Is the CCSD density matrix that of any state? Formylallene (C₄H₄O) with C4–O at 1.4 Å, (10e, 9o)

The model geometry is Cs, with these bond lengths in Å: C1–C2 1.29; C2–C3 1.31; C3–C4 1.47; C4–O 1.20; C1–H1, C1–H2 1.08; C3–H3 1.08; C4–H4 1.11. Angles: C1–C2–C3 180°, C2–C3–C4 121°, O–C4–C3 124°, H3–C3–C4 116°, H4–C4–C3 114°, H1–C1–C2 122°. Dihedrals: H1–C1–C3–C4 90°, C2–C3–C4–O 180°, H3–C3–C4–O 0°, H4–C4–C3–C2 0°. From there C4–O is set to 1.4 Å, the pieces moving rigidly. H is the Coulomb Hamiltonian of 10 electrons in the 9 natural orbitals of a ¹A′ CASSCF/6-31G solution, with 13 inner orbitals (12 a′, 1 a″) kept full. This finite model is defined by its integrals in double precision, and its lower bounds say nothing about the continuum.

Orbitals (Cs labels; main atomic weights):
1 (a′): σ(C3–C4, C4–O); O 2s 62%, C4 2p 13%
2 (a′): σ(C4–O); O 2p 63%, C4 2p 27%
3 (a″): π(C2–C3, C3–C4); C3 2p 46%, C2 2p 30%
4 (a′): π(C1–C2); C1 2p 52%, C2 2p 47%
5 (a″): π(C4–O); O 2p 58%, C4 2p 22%
6 (a″): π*(C4–O); C4 2p 42%, O 2p 32%
7 (a′): π*(C1–C2); C2 2p 48%, C1 2p 48%
8 (a″): π*(C2–C3, C3–C4); C3 2p 43%, C2 2p 32%
9 (a′): σ*(C4–O); C4 2p 34%, O 2p 31%, C4 2s 19%

The determinant Φ with occupations |222220000⟩ lies at −228.4471 hartree. E is H's lowest singlet eigenvalue, in millihartree (mEh) from there, and −E will be called the correlation energy. Which positivity conditions do the CCSD moments break, and does that take the CCSD energy below E?

Energy bounds are rounded outwards (lower ones down, upper ones up), and the Hartree–Fock, MP2, CCSD and CCSD(T) energies towards E. The bounds' gaps, and the percentages that follow, come from the printed numbers.

⟨H⟩ is linear in the one- and two-electron density matrices (the moments), so its minimum under conditions that every state obeys is a lower bound, here certified in interval arithmetic. The minimizing moments are called the optimum. With annihilators a, occupations n = a†a and their total N, ⟨B†B⟩ ≥ 0 for any linear combination B of monomials aa (D), a†a† (Q) or a†a (G). For aaa (T1) or a†aa (T2), the three-electron terms cancel in ⟨B†B + BB†⟩ ≥ 0. The moments are spin-invariant, and obey the sum rules ⟨X(N − 10)⟩ = ⟨XS_z⟩ = 0 for X = 1 or a†a.

Full CI (2,676 ¹A′ functions) gives a state Ψ with the leading weights |222220000⟩ 0.847, |222202000⟩ 0.037, |222020200⟩ 0.034, |221211010⟩ 0.018, |212211001⟩ 0.012, |220220020⟩ 0.010. Ψ proves E ≤ −165.639 and is numerically exact, so a lower bound's gap to that is its own slack. MP2, CCSD (iterated from the CISD amplitudes) and CCSD(T) are floating-point values for the same H, on the restricted Hartree–Fock solution that Φ relaxes to. Its HOMO–LUMO gap is 0.51 hartree. In mEh from Φ, it lies at −2.038, MP2 at −123.963, CCSD at −163.185 and CCSD(T) at −164.691.

The CCSD moments are symmetrized matrix elements between its left (Λ) and right states. They obey the sum rules and give its energy, but since the two states differ, squares need not be positive. Like the optima, they are uncertified. In this selection, n with no arrow counts both spins, and S is an orbital's spin.
rounded mean of | Ψ | CCSD | DQG+T1+T2 | DQG
n₁ | 1.997 | 1.997 | 1.997 | 1.995
n₂ | 1.959 | 1.961 | 1.957 | 1.953
n₃ | 1.931 | 1.932 | 1.930 | 1.926
n₄ | 1.919 | 1.919 | 1.919 | 1.914
n₅ | 1.869 | 1.876 | 1.868 | 1.850
n₆ | 0.138 | 0.131 | 0.139 | 0.160
n₇ | 0.081 | 0.081 | 0.082 | 0.086
n₈ | 0.065 | 0.064 | 0.065 | 0.072
n₉ | 0.041 | 0.039 | 0.043 | 0.045
a†₇↑a†₇↓a₄↓a₄↑ | −0.192 | −0.192 | −0.193 | −0.197
a†₆↑a†₆↓a₅↓a₅↑ | −0.191 | −0.189 | −0.192 | −0.214
a†₈↑a†₈↓a₃↓a₃↑ | −0.108 | −0.109 | −0.108 | −0.139
S₆·S₈ | −0.018 | −0.018 | −0.017 | −0.013
S₃·S₅ | −0.016 | −0.016 | −0.016 | −0.010

An eigenvalue is the least value of a condition's mean square over B with coefficients of norm 1. For the CCSD moments:
condition | eigenvalue | its operator B
D | −0.00028 | 0.96 a₈↓a₈↑ + 0.15 a₈↓a₆↑ − 0.15 a₈↑a₆↓ + …
Q | −0.00029 | 0.54 a†₂↑a†₂↓ − 0.50 a†₅↑a†₅↓ − 0.45 a†₃↑a†₅↓ + 0.45 a†₃↓a†₅↑ − 0.12 a†₆↑a†₆↓ + …
G | −0.00043 | 0.39 a†₅↑a₈↑ − 0.39 a†₅↓a₈↓ − 0.32 a†₃↑a₈↑ + 0.32 a†₃↓a₈↓ + 0.32 a†₃↑a₆↑ + …
T1 | −0.00022 | 0.49 a₉↓a₉↑a₁↑ − 0.48 a₆↓a₆↑a₁↑ − 0.46 a₈↓a₆↑a₁↑ + 0.45 a₈↑a₆↓a₁↑ − 0.23 a₈↓a₈↑a₁↑ + …
T2 | −0.0016 | 0.28 n₆↑a₅↑ + 0.27 n₆↓a₆↑ + 0.24 n₆↓a₅↑ + 0.21 n₈↓a₆↑ + 0.18 n₈↑a₅↑ + …

CCSD violates D, for example on orbitals 3 [π(C2–C3, C3–C4)], 5 [π(C4–O)], 6 [π*(C4–O)] and 8 [π*(C2–C3, C3–C4)]. Take B₁ = a₅↑a₃↑ and B₂ = a₈↑a₆↑.
rounded mean of | Ψ | CCSD
B₁†B₁ = n₃↑n₅↑ | 0.90188 | 0.90419
B₂†B₂ = n₆↑n₈↑ | 0.00240 | 0.00035
B₁†B₂ = a†₃↑a†₅↑a₈↑a₆↑ | −0.01864 | −0.01884
In the last column the cross term's size exceeds the Cauchy–Schwarz limit √(0.90419×0.00035) = 0.01779. For B = B₁ + 41B₂, ⟨B†B⟩ = 0.90419 + 1681×0.00035 − 82×0.01884 = −0.05234, against 3.40780 in Ψ.

CCSD violates Q, for example on orbitals 3 [π(C2–C3, C3–C4)], 5 [π(C4–O)], 6 [π*(C4–O)] and 8 [π*(C2–C3, C3–C4)]. Take B₁ = a†₆↑a†₈↑ and B₂ = a†₃↑a†₅↑.
rounded mean of | Ψ | CCSD
B₁†B₁ = (1−n₆↑)(1−n₈↑) = 1 − n₆↑ − n₈↑ + n₆↑n₈↑ | 0.90079 | 0.90313
B₂†B₂ = (1−n₃↑)(1−n₅↑) = 1 − n₃↑ − n₅↑ + n₃↑n₅↑ | 0.00236 | 0.00035
B₁†B₂ = a₈↑a₆↑a†₃↑a†₅↑ = a†₃↑a†₅↑a₈↑a₆↑ | −0.01864 | −0.01884
In the last column the cross term's size exceeds the Cauchy–Schwarz limit √(0.90313×0.00035) = 0.01778. For B = B₁ + 40B₂, ⟨B†B⟩ = 0.90313 + 1600×0.00035 − 80×0.01884 = −0.04407, against 3.18559 in Ψ.

The lower bounds L are:
conditions | L | gap over −E | seconds
DQ | −2053.182 | 1140% | 0.6
DQG | −178.310 | 7.6% | 0.5
DQG+T1 | −170.993 | 3.2% | 1.3
DQG+T1+T2 | −166.384 | 0.45% | 13
Each comes with an identity ⟨H⟩ − L = a sum of squares, which holds for any moments that obey the sum rules. Split by condition, the certificates found give, in mEh:
certificate | moments | D | Q | G | T1 | T2 | rounding | ⟨H⟩ − L
DQ | Ψ | 320.093 | 1567.449 | – | – | – | 0.001 | 1887.543
DQ | CCSD | 317.294 | 1572.703 | – | – | – | 0.000 | 1889.997
DQG | Ψ | 1.277 | 1.758 | 9.634 | – | – | 0.002 | 12.671
DQG | CCSD | 1.289 | 1.896 | 11.939 | – | – | 0.001 | 15.125
DQG+T1 | Ψ | 0.047 | 0.369 | 2.814 | 2.123 | – | 0.001 | 5.354
DQG+T1 | CCSD | 0.053 | 0.426 | 5.383 | 1.945 | – | 0.001 | 7.808
DQG+T1+T2 | Ψ | 0.004 | 0.006 | 0.308 | 0.002 | 0.423 | 0.002 | 0.745
DQG+T1+T2 | CCSD | 0.032 | 0.015 | 1.047 | 0.004 | 2.102 | −0.001 | 3.199

CCSD is at least 2.454 mEh above E (about 1.5% of −E), although no state has its moments. CCSD(T) is at least 0.948 mEh above E (about 0.57% of −E). MP2 is at least 41.676 mEh above E (about 25% of −E).